Weighted clusters for the spin-1 Heisenberg model in a field on an eight-coordinated tetragonal net, J = (1, 1), h = 6

Spins 1 sit on an infinite eight-coordinated tetragonal net. Its 3D cell has two sites (A1, A2), and A1(0,0,1) is A1 shifted by (0,0,1) cells. Each cell's eight bonds form two symmetry classes:
class 1, J₁ = 1: A1–A1(0,0,1), A1–A1(1,1,1), A2–A2(1,0,1), A2–A2(0,1,1) (making sheets)
class 2, J₂ = 1: A1–A2, A1–A2(−1,0,0), A1–A2(0,1,0), A1–A2(−1,1,0) (making sheets)
H = Σ J Sᵢ·Sⱼ − h Σ Sᶻᵢ counts each bond once, with h = 6 and ħ = 1. Bound the ground-state energy per site, e.

Bounds are rounded outwards (lower ones down, upper ones up), and a tiny safety margin can shift even round values. Gaps and percentages come from the printed numbers.

Let c₁, c₂ be the means of ⟨S·S⟩ over each class and m that of ⟨Sᶻ⟩ over the sites. Then e = 2c₁ + 2c₂ − 6m. Let each bond take the field 0.75 |J| from each end. One bond has S·S = −2, −1, 1 at total spin 0, 1, 2, and its lowest levels there are −2, −1.75, −0.5. Term by term, e ≥ −4 × 2 = −8.0000.

Any state bounds e from above. These repeat a unit along the given cell vectors, perhaps with commuting or disjoint gates on top, so that interval arithmetic can evaluate them on the infinite lattice.
optimized unit | repeated by | e ≤
four unentangled spins | (1,1,2) (1,0,0) (0,1,0) | −5.125 + 10⁻⁶
four spins with 16 commuting gates exp(−iθSᶻSᶻ), one a bond, in local axes | (1,1,2) (1,0,0) (0,1,0) | −5.3142
one 8-site cluster | (1,2,2) (1,0,2) (1,0,0) | −5.1991
one 8-site cluster joined by two 3-site and one 2-site gate | (1,2,2) (1,0,2) (1,0,0) | −5.2318

For Anderson's cluster bound, spread one cell's total couplings, 4 for c₁, 4 for c₂ and −12 for m, over the matching terms in a cluster, to make an operator W. Averaged over its symmetry copies, ⟨W⟩ = 2e in the ground state, so e ≥ λ/2 for its lowest eigenvalue λ. The weights can be tuned, and other terms added with weights that cancel over equivalent places, since neither changes that average. These are five of 28 clusters tried with tuned weights, each the best trade-off of bound and simplicity in its size range, except IV, picked as a weaker contrast:
I, a class-2 bond with two of its 14 neighbours: A1, A2, A2(−1,0,−1), A2(0,1,1)
II, a class-2 bond with three of its 14 neighbours: A1, A2, A1(1,−1,0), A2(−1,0,−1), A2(0,1,1)
III, a class-2 bond with five of its 14 neighbours: A1, A2, A1(1,−1,0), A2(−1,0,−1), A2(0,1,1), A1(1,0,0), A1(0,−1,0)
IV, A1 with four of its eight neighbours and two further sites: A1, A2(−1,0,0), A2(0,1,0), A2, A2(−1,1,0), A2(−1,0,−1), A2(0,1,1)
V, A1 with six of its eight neighbours and two further sites: A1, A2, A2(−1,1,0), A2(−1,0,−1), A2(0,1,1), A1(0,0,1), A1(0,0,−1), A1(1,1,1), A1(−1,−1,−1)

The table has certified lower bounds on e, with the number of free weights in brackets. The gap is from a row's best bound to the best trial state's energy, relative to that energy's magnitude, 5.3142.
cluster | sites | bonds by class | equal weights | tuned weights | added one- and two-site terms | added three-site terms | gap | seconds
I | 4 | 2+1 | −8.4854 | −6.3516 (2) | −6.2909 (6) | none free | 18% | 0.5
II | 5 | 2+2 | −8.6001 | −5.9752 (4) | −5.9421 (15) | −5.9421 (19) | 12% | 1
III | 7 | 2+4 | −9.0341 | −5.7499 (6) | −5.7306 (30) | −5.7306 (62) | 7.8% | 7
IV | 7 | 4+4 | −6.6689 | −5.9626 (4) | −5.9289 (16) | none free | 12% | 6
V | 9 | 8+6 | −6.8282 | −5.7208 (5) | −5.6925 (29) | not run | 7.1% | 23
On V, tuned weights close 73% of the gap from −6.8282 and added one- and two-site terms 1.9%.

Number the sites of III from 1 to 7. Each row's terms share its weight evenly.
for | terms | equal weight | mean in a ground state of that W | tuned weight
c₁ | 2–4, 2–5 | 4 | −1.310 | 4
c₂ | 1–2 | 1 | −1.065 | 1
c₂ | 2–3 | 1 | −1.065 | 1
c₂ | 2–6, 2–7 | 2 | −1.065 | 2
m | 1 | −12/7 | 0.984 | −0.6
m | 2 | −12/7 | −0.813 | −6.4
m | 3 | −12/7 | 0.984 | −0.7
m | 4, 5 | −24/7 | 0.938 | −3
m | 6, 7 | −24/7 | 0.984 | −1.3
Equal weights let m be −0.813 on site 2 but 0.984 on the equivalent site 6. Tuning gives these two terms the weights −6.4 and −0.65, and both means become 0.332 in a mixture of the tuned W's lowest states. For total Sᶻ = 1, 2, 3, 4, 5, W's lowest levels are −11.4119, −11.5018, −11.5038, −11.3775, −11.0227, and no other sector goes below the least of them. With these rounded weights, interval Cholesky factorization proves W ≥ −11.5038, so e ≥ −5.7519. The table's −5.7499 comes from a separate certificate, with the weights tuned to seven decimals.

That optimum still tells apart operators that the lattice makes equivalent. Added terms equalize the set below, the best of up to four tried, using four of the 24 further free weights.
added terms | mean beforehand | weight
(Sᶻ₁)² | 0.521 | −0.2
(Sᶻ₂)² | 0.588 | 1.2
(Sᶻ₃)² | 0.521 | −0.2
(Sᶻ₄)², (Sᶻ₅)² | 0.533 | −0.5
(Sᶻ₆)², (Sᶻ₇)² | 0.521 | −0.3
The nine earlier weights are now 4, 1, 1, 2, −0.6, −6.8, −0.6, −2.8, −1.2. With this rounding, W ≥ −11.4642, so e ≥ −5.7321, a gain of 0.0198. The table's −5.7306 comes from a separate certificate, with all 30 free weights tuned to seven decimals.

The best lower bound is the table's entry for V with added one- and two-site terms, whose certificate isn't printed. So −5.6925 ≤ e ≤ −5.3142, which is 0.1892 to 0.5675 below the unentangled state's −5.125.
uncertified mean | optimum of cluster V | best trial state | difference × coefficient in e
c₁ | −0.8587 | −0.7974 | 0.1226
c₂ | −0.9944 | −0.7974 | 0.3940
m | 0.3310 | 0.3541 | −0.1386
The last column adds up to 0.3780, which differs from cluster V's gap of 0.3783 owing to rounding.

Retuning cluster III, without added terms, at other values of h gives these bounds, beside its uncertified means:
h | e ≥ | c₁ | c₂ | m
0 | −4.7484 | −1.31 | −1.06 | 0.00
2 | −4.8595 | −1.28 | −1.04 | 0.11
4 | −5.1924 | −1.18 | −0.97 | 0.22
8 | −6.5394 | −0.83 | −0.70 | 0.43
10 | −7.5625 | −0.50 | −0.43 | 0.57
14 | −10.2868 | 0.37 | 0.38 | 0.84
Used as a trial state at another h, the original ground state has energy e + (−m)(h − 6), which can't be below that row's bound. Since e ≤ −5.3142, h = 10 gives m ≤ (−7.5625 + 5.3142)/(−4) ≤ 0.563 and h = 2 gives m ≥ (−4.8595 + 5.3142)/4 ≥ 0.113.